Magnetization steps of spins 5/2 on a wheel of 6 with spokes to alternate sites

All 7 sites have spin s = 5/2. H = Σ J Sᵢ·Sⱼ over 9 bonds:
J = 1 on 1–2, 1–6, 1–7, 2–3, 3–4, 3–7, 4–5, 5–6, 5–7
Bound the lowest energy E(S) of each total spin. With M the total Sᶻ, which M are provably the ground state's in H − hM?

Bounds on E(S) are rounded outwards (lower ones down, upper ones up), and the largest ε is rounded up. Gaps, steps and percentages come from the printed numbers.

The polarized state has E(35/2) = 9×6.25 = 56.25. A magnon Σ uᵢS⁻ᵢ lowers this by ε if εuᵢ = Σⱼ J sⱼ(uᵢ − uⱼ). Here Σⱼ J sⱼ is 7.5 on {1,3,5,7} and 5 on {2,4,6}, which leads to ε(ε² − (25/2)ε + 125/4)²(ε² − 20ε + 175/2) = 0. The largest ε is the top root of ε² − 20ε + 175/2, just under 13.5356. With each spin split into 2s spins 1/2, magnons are bosons whose hard cores and SᶻSᶻ repulsion (J > 0) only raise the energy, so E(35/2 − k) ≥ 56.25 − 13.5356k, and ε is the saturation field.

For S = 9/2, split H − 3M into solvable pieces, whose minima add up to a lower bound. S(A) sums the spins on the sites A, and a ⊗ b → c gives the sizes of two spins and of their sum. M′ is a piece's own M:
  0.5 S₁·S(2,6) − M′ is least at 5/2 ⊗ 5 → 5/2: 0.5×(−15) − 1×(5/2) = −10; likewise S₃·S(2,4) and S₅·S(4,6)
  0.5 S(1,3)·S(2,7) − M′ is least at 5 ⊗ 5 → 1: 0.5×(−29) − 1×1 = −15.5; likewise S(1,5)·S(6,7) and S(3,5)·S(4,7)
Bonds in several pieces get their full J: 2×0.5 = 1 on 1–2, 1–7 (and bonds equivalent by symmetry). The pieces' fields total 3×1 = 3 on every site. The sum is −3×10 − 3×15.5 = −76.5, so at M = S, E(S) ≥ −76.5 + 3S.

A moment bound minimizes ⟨H⟩ requiring only ⟨O†O⟩ ≥ 0 for spin polynomials O of a given degree (at degree 3, scalars and vectors on connected sites), and that S² acts as S(S+1) in the moments used. From degree 2 it also uses two facts about a sector's lowest state: ⟨[H, Sᵢ·Sⱼ×Sₖ]⟩ = 0, and ⟨[O, [H, O]]⟩ ≥ 0 for O = Σ c Sᵢ·Sⱼ. At S = 9/2 the sizes are 6 (<0.1 s), 56 (<0.1 s) and 219 (0.2 s) moments. Certified bounds on E(S), with the pieces retuned for each S:
S | multiplets | magnons ≥ | pieces ≥ | degree 1 ≥ | degree 2 ≥ | degree 3 ≥ | trial ≤
33/2 | 6 | 42.714 | 42.403 | 25.237 | 42.632 | 42.714 | 42.715
31/2 | 21 | 29.178 | 29.016 | 12.794 | 29.892 | 30.043 | 30.045
29/2 | 56 | 15.643 | 16.388 | 1.158 | 18.009 | 18.212 | 18.217
27/2 | 126 | 2.107 | 4.791 | −9.684 | 6.963 | 7.201 | 7.209
25/2 | 252 | −11.428 | −5.676 | −19.743 | −3.266 | −3.010 | −2.998
23/2 | 455 | −24.964 | −15.750 | −29.028 | −12.696 | −12.433 | −12.420
21/2 | 750 | −38.500 | −24.734 | −37.547 | −21.338 | −21.081 | −21.067
19/2 | 1140 | −52.035 | −33.000 | −45.307 | −29.205 | −28.962 | −28.948
17/2 | 1610 | −65.571 | −40.500 | −52.313 | −36.304 | −36.083 | −36.069
15/2 | 2121 | −79.106 | −47.250 | −58.571 | −42.642 | −42.449 | −42.436
13/2 | 2604 | −92.642 | −53.250 | −64.084 | −48.225 | −48.062 | −48.050
11/2 | 2975 | −106.178 | −58.500 | −68.856 | −53.055 | −52.925 | −52.915
9/2 | 3150 | −119.713 | −63.000 | −72.890 | −57.136 | −57.039 | −57.030
7/2 | 3060 | −133.249 | −63.750 | −76.188 | −60.471 | −60.404 | −60.397
5/2 | 2666 | −146.784 | −63.750 | −78.751 | −63.045 | −63.018 | −63.016
3/2 | 1974 | −160.320 | −63.750 | −73.329 | −58.680 | −58.607 | −58.532
1/2 | 1050 | −173.856 | −63.750 | −67.627 | −54.299 | −54.184 | −54.031

Relative to the spectrum's width, about 56.25 + 63.016 = 119.266, the worst gaps to the trial energies are 100% for magnons (at S = 1/2), 8.1% for pieces (at S = 1/2), 15% for degree 1 (at S = 33/2), 0.23% for degree 2 (at S = 23/2) and 0.13% for degree 3 (at S = 1/2).

M = S is lowest wherever its trial energy − hS is below the lower bound − hS′ of every other spin S′. That proves these steps below saturation:
  M = 5/2 between h = 0 and −60.404 + 63.016 = 2.612
  M = 7/2 between h = −60.397 + 63.018 = 2.621 and −57.039 + 60.397 = 3.358
  M = 9/2 between h = −57.03 + 60.404 = 3.374 and −52.925 + 57.03 = 4.105
  M = 11/2 between h = −52.915 + 57.039 = 4.124 and −48.062 + 52.915 = 4.853
  M = 13/2 between h = −48.05 + 52.925 = 4.875 and −42.449 + 48.05 = 5.601
  M = 15/2 between h = −42.436 + 48.062 = 5.626 and −36.083 + 42.436 = 6.353
  M = 17/2 between h = −36.069 + 42.449 = 6.38 and −28.962 + 36.069 = 7.107
  M = 19/2 between h = −28.948 + 36.083 = 7.135 and −21.081 + 28.948 = 7.867
  M = 21/2 between h = −21.067 + 28.962 = 7.895 and −12.433 + 21.067 = 8.634
  M = 23/2 between h = −12.42 + 21.081 = 8.661 and −3.01 + 12.42 = 9.41
  M = 25/2 between h = −2.998 + 12.433 = 9.435 and 7.201 + 2.998 = 10.199
  M = 27/2 between h = 7.209 + 3.01 = 10.219 and 18.212 − 7.209 = 11.003
  M = 29/2 between h = 18.217 − 7.201 = 11.016 and 30.043 − 18.217 = 11.826
  M = 31/2 between h = 30.045 − 18.212 = 11.833 and 42.714 − 30.045 = 12.669
  M = 33/2 between h = 42.715 − 30.043 = 12.672 and 56.25 − 42.715 = 13.535
The widest of these, at 1/7 of the full M, spans 19% of the saturation field. With the upper and lower bounds swapped, the same test shows that S = 1/2 and 3/2 are never lowest at any h ≥ 0. The graph is bipartite, so Lieb–Mattis gives S = 5/2 at h = 0 without any numerics.